Slicing a valley into transverse oscillators

(a) A particle in two dimensions has H = −∇² + V with V = (x⁴/2 + 1)²y² (ħ²/2m = 1). E₀ is its lowest energy. Bound E₀ from below by solving for y at fixed x, and from above by a trial state.
(b) As in (a), with V = (2x⁴ + 1)²y².
(c) As in (a), with V = (4x⁴ + 1)²y².

Bounds are rounded outwards (lower ones down, upper ones up). Gaps and percentages come from the rounded numbers as printed.

(a) At fixed x the y oscillator has energy at least x⁴/2 + 1. So E₀ is at least the lowest level of a particle on the line, for which now V = x⁴/2 + 1. That confines, though the valley's floor is flat. Its ground state is even, so work on x > 0. For real W(x), integrating ‖ψ′ + Wψ‖² by parts gives H = A†A + U, with A = d/dx + W and U = V + W′ − W² (W(0) = 0 leaves no boundary term). As A†A ≥ 0, E₀ ≥ inf U, and a number lies under U if the difference can be written with no negative term.

With W = ax, U = x⁴/2 − a²x² + a + 1, and inf U is largest near a = 0.793. For W = 2x/3,
  W′ = 2/3 and W² = 4x²/9
  U = x⁴/2 − 4x²/9 + 5/3
  U − 127/81 = x⁴/2 − 4x²/9 + 8/81 = (1/2)(x² − 4/9)² ≥ 0
so E₀ ≥ 127/81 > 1.56.

With W = bx² + ax, U = (1/2 − b²)x⁴ − 2abx³ − a²x² + 2bx + a + 1, and inf U is largest near a = 0.750 and b = 0.250. For W = x²/4 + 3x/4,
  W′ = x/2 + 3/4 and W² = x⁴/16 + 3x³/8 + 9x²/16
  U = 7x⁴/16 − 3x³/8 − 9x²/16 + x/2 + 7/4
  U − 7/4 = 7x⁴/16 − 3x³/8 − 9x²/16 + x/2 = x(x − 1)²(7x/16 + 1/2) ≥ 0
so E₀ ≥ 7/4 = 1.75.

Upper bound, in the plane. Under ψ², let x and y be independent Gaussians with variances α and β, and means 0. The Gaussian has ⟨H⟩ = 1/(4α) + 1/(4β) + β(105α⁴/4 + 3α² + 1), and α = 1/3 and β = 1/3 give E₀ ≤ 3/4 + 3/4 + 179/324 = 665/324 < 2.06.

So 1.75 ≤ E₀ ≤ 2.06, a gap of 16% of the zero-point energy. Numerically (uncertified) E₀ ≈ 1.889. On the same scale the lower bounds 1.56 and 1.75 miss it by 17% and 7.4%, and the upper by 9.1%. The problem on the line has its level near 1.842, so slicing causes 34% of the best lower bound's miss.

(b) At fixed x the y oscillator has energy at least 2x⁴ + 1. So E₀ is at least the lowest level of a particle on the line, for which now V = 2x⁴ + 1. That confines, though the valley's floor is flat.

With W = ax, U = 2x⁴ − a²x² + a + 1, and inf U is largest near a = 1.26. For W = x,
  W′ = 1 and W² = x²
  U = 2x⁴ − x² + 2
  U − 15/8 = 2x⁴ − x² + 1/8 = 2(x² − 1/4)² ≥ 0
so E₀ ≥ 15/8 > 1.87.

With W = bx² + ax, U = (2 − b²)x⁴ − 2abx³ − a²x² + 2bx + a + 1, and inf U is largest near a = 1.19 and b = 0.500. For W = 2x²/5 + 6x/5,
  W′ = 4x/5 + 6/5 and W² = 4x⁴/25 + 24x³/25 + 36x²/25
  U = 46x⁴/25 − 24x³/25 − 36x²/25 + 4x/5 + 11/5
  U − 32/15 = (x − 3/4)²(46x²/25 + 9x/5 + 57/520) + (3/26)(x − 5/24)² ≥ 0
so E₀ ≥ 32/15 > 2.13.

Upper bound, in the plane. The Gaussian has ⟨H⟩ = 1/(4α) + 1/(4β) + β(420α⁴ + 12α² + 1), and α = 1/5 and β = 2/5 give E₀ ≤ 5/4 + 5/8 + 538/625 = 13679/5000 < 2.74.

So 2.13 ≤ E₀ ≤ 2.74, a gap of 25% of the zero-point energy. Numerically (uncertified) E₀ ≈ 2.444. On the same scale the lower bounds 1.87 and 2.13 miss it by 23% and 13%, and the upper by 12%. The problem on the line has its level near 2.336, so slicing causes 34% of the best lower bound's miss.

(c) At fixed x the y oscillator has energy at least 4x⁴ + 1. So E₀ is at least the lowest level of a particle on the line, for which now V = 4x⁴ + 1. That confines, though the valley's floor is flat.

With W = ax, U = 4x⁴ − a²x² + a + 1, and inf U is largest near a = 1.59. For W = 3x/2,
  W′ = 3/2 and W² = 9x²/4
  U = 4x⁴ − 9x²/4 + 5/2
  U − 13/6 = 4x⁴ − 9x²/4 + 1/3 = 4(x² − 9/32)² + 13/768 ≥ 0
so E₀ ≥ 13/6 > 2.16.

With W = bx² + ax, U = (4 − b²)x⁴ − 2abx³ − a²x² + 2bx + a + 1, and inf U is largest near a = 1.50 and b = 0.707. For W = 3x²/4 + 3x/2,
  W′ = 3x/2 + 3/2 and W² = 9x⁴/16 + 9x³/4 + 9x²/4
  U = 55x⁴/16 − 9x³/4 − 9x²/4 + 3x/2 + 5/2
  U − 49/20 = 55x⁴/16 − 9x³/4 − 9x²/4 + 3x/2 + 1/20 = x(x − 3/4)²(55x/16 + 93/32) + (45/256)(x − 23/60)² + 99/4096 ≥ 0
so E₀ ≥ 49/20 = 2.45.

Upper bound, in the plane. The Gaussian has ⟨H⟩ = 1/(4α) + 1/(4β) + β(1680α⁴ + 24α² + 1), and α = 1/6 and β = 1/3 give E₀ ≤ 3/2 + 3/4 + 80/81 = 1049/324 < 3.24.

So 2.45 ≤ E₀ ≤ 3.24, a gap of 28% of the zero-point energy. Numerically (uncertified) E₀ ≈ 2.843. On the same scale the lower bounds 2.16 and 2.45 miss it by 24% and 14%, and the upper by 14%. The problem on the line has its level near 2.683, so slicing causes 41% of the best lower bound's miss.